When does a Dirac level dive? Critical couplings of the softened Coulomb field 1/(r⁴ + 0.0081)^(1/4)

In the continuum in three dimensions (ħ = c = 1, unit mass), the radial Dirac equations are G′ + κG/r = (1 + E − V)F and F′ − κF/r = (1 − E + V)G. Here V = −ζf, with f = 1/(r⁴ + 0.0081)^(1/4). For κ = −1, 1 and −2, bound the ζ at which the lowest level reaches the lower continuum, E = −1. Errors are relative to that ζ.

Bounds are rounded outwards (lower ones down, upper ones up). Errors come from the printed numbers.

At E = −1, eliminating F leaves the form ∫[(G′ + κG/r)²/(ζf) + (2 − ζf)G²] dr, which is positive until the level dives. Completing the square with any y(r) gives ζ ≥ inf L, where L = (2 + y′ − 2κy/r)/((1 + y²)f). Setting the form to zero for a trial G, with averages in G², gives ζ ≤ (1 + √(1 + PK))/P, with P = ⟨f⟩ and K = ⟨(G′/G + κ/r)²/f⟩. From a simple start, and with coefficients from convex optimization, each step adds the term that does best and can be rounded and proved in interval arithmetic, with near ties going to the shorter formula. A few of the others, picked by rank, are compared with it, using unrounded and uncertified optima. The tables give L at a few radii, the lower bound's error, and the time to round and prove it. Errors are measured from the middle of a validated node count's interval.

Take κ = −1.
1. With y = 0.7, L = (2 + 1.4/r)/(1.49f) ≥ 1.56, tightest at r ≈ 0.35.
2. Adding r/√(1 + r²) removes 91% of the error. That gain would be 98% as large with r e^(−0.5r) and 56% with r e^(−10r). The constant drops out. With y = 1.79r/√(1 + r²), y′ + 2y/r = 1.79(3 + 2r²)/(1 + r²)^(3/2) and L ≥ 1.974, tightest at r ≈ 0.28 and 1.2.
A node count gives 2.0172 < ζ < 2.0173.
step | L(0.09) | L(0.23) | L(0.43) | L(0.79) | L(2) | error | time
1 | 3.54 | 1.75 | 1.60 | 2.01 | 3.62 | 23% | 10 ms
2 | 2.149 | 1.989 | 2.018 | 2.019 | 2.111 | 2.1% | 30 ms
G = r e^(−2.8r) has P ≈ 2.0711866 and K = ⟨2.8²/f⟩ ≈ 4.5136819, so ζ ≤ 2.037 (0.98%).

Take κ = 1.
1. With y = −0.7, L = (2 + 1.4/r)/(1.49f) ≥ 1.56, tightest at r ≈ 0.35.
2. Adding 1/(0.02 + r) removes 93% of the error. That gain would be 99% as large with r/(0.05 + r). With y = 0.46 − 0.468/(0.02 + r), y′ − 2y/r = −0.92/r + 46.8(1 + 75r)/(r(1 + 50r)²) and L ≥ 2.347, tightest at r ≈ 0.24 and 0.69.
3. Adding r e^(−2r) removes 59% of the error. That gain would be 69% as large with e^(−5r). With y = 0.78 − 0.49/(0.02 + r) − 1.33r e^(−2r), y′ − 2y/r = −1.56/r + 49(1 + 75r)/(r(1 + 50r)²) + 1.33(1 + 2r)e^(−2r) and L ≥ 2.381, tightest at r ≈ 0.28 and 0.94.
A node count gives 2.40433 < ζ < 2.40434.
step | L(0.08) | L(0.22) | L(0.41) | L(0.76) | L(2) | error | time
1 | 3.93 | 1.79 | 1.59 | 1.97 | 3.62 | 35% | 10 ms
2 | 2.464 | 2.350 | 2.378 | 2.353 | 3.586 | 2.4% | 80 ms
3 | 2.491 | 2.391 | 2.399 | 2.389 | 2.752 | 0.97% | 0.2 s
G = r² e^(−3.7r) has P ≈ 1.68188 and K = ⟨(3/r − 3.7)²/f⟩ ≈ 5.07522, so ζ ≤ 2.431 (1.1%). G = r^(7/2) e^(−9.7√r) has P ≈ 1.63291 and K = ⟨(4.5/r − 4.85/√r)²/f⟩ ≈ 4.67607, so ζ ≤ 2.4121 (0.32%).

Take κ = −2.
1. With y = 0.8, L = (2 + 3.2/r)/(1.64f) ≥ 2.61, tightest at r ≈ 0.42.
2. Adding 1/(1 + r) removes 87% of the error. That gain would be 99% as large with r/√(1 + r²). With y = 2.5 − 2.5/(1 + r), y′ + 4y/r = 10/r − 2.5(4 + 3r)/(r(1 + r)²) and L ≥ 2.954, tightest at r ≈ 0.38 and 1.6.
3. Adding √r removes 36% of the error. That gain would be 97% as large with r/(0.04 + r²). With y = 4 − 3.92/(1 + r) − 0.805√r, y′ + 4y/r = 16/r − 3.92(4 + 3r)/(r(1 + r)²) − 3.6225/√r and L ≥ 2.972, tightest at r ≈ 0.35 and 1.2.
A node count gives 3.00447 < ζ < 3.00448.
step | L(0.2) | L(0.3) | L(0.5) | L(0.84) | L(2) | error | time
1 | 3.44 | 2.76 | 2.64 | 2.99 | 4.39 | 13% | 10 ms
2 | 3.227 | 2.990 | 2.975 | 2.994 | 2.971 | 1.7% | 40 ms
3 | 3.109 | 2.983 | 3.001 | 2.998 | 3.079 | 1.1% | 90 ms
G = r² e^(−4.3r) has P ≈ 1.88763 and K = ⟨4.3²/f⟩ ≈ 11.2055, so ζ ≤ 3.024 (0.65%). G = r⁴ e^(−12√r) has P ≈ 1.87627 and K = ⟨(2/r − 6/√r)²/f⟩ ≈ 10.9864, so ζ ≤ 3.0108 (0.21%).

The local and trial bounds alone prove that κ = −1 dives before κ = 1, and prove that κ = 1 dives before κ = −2.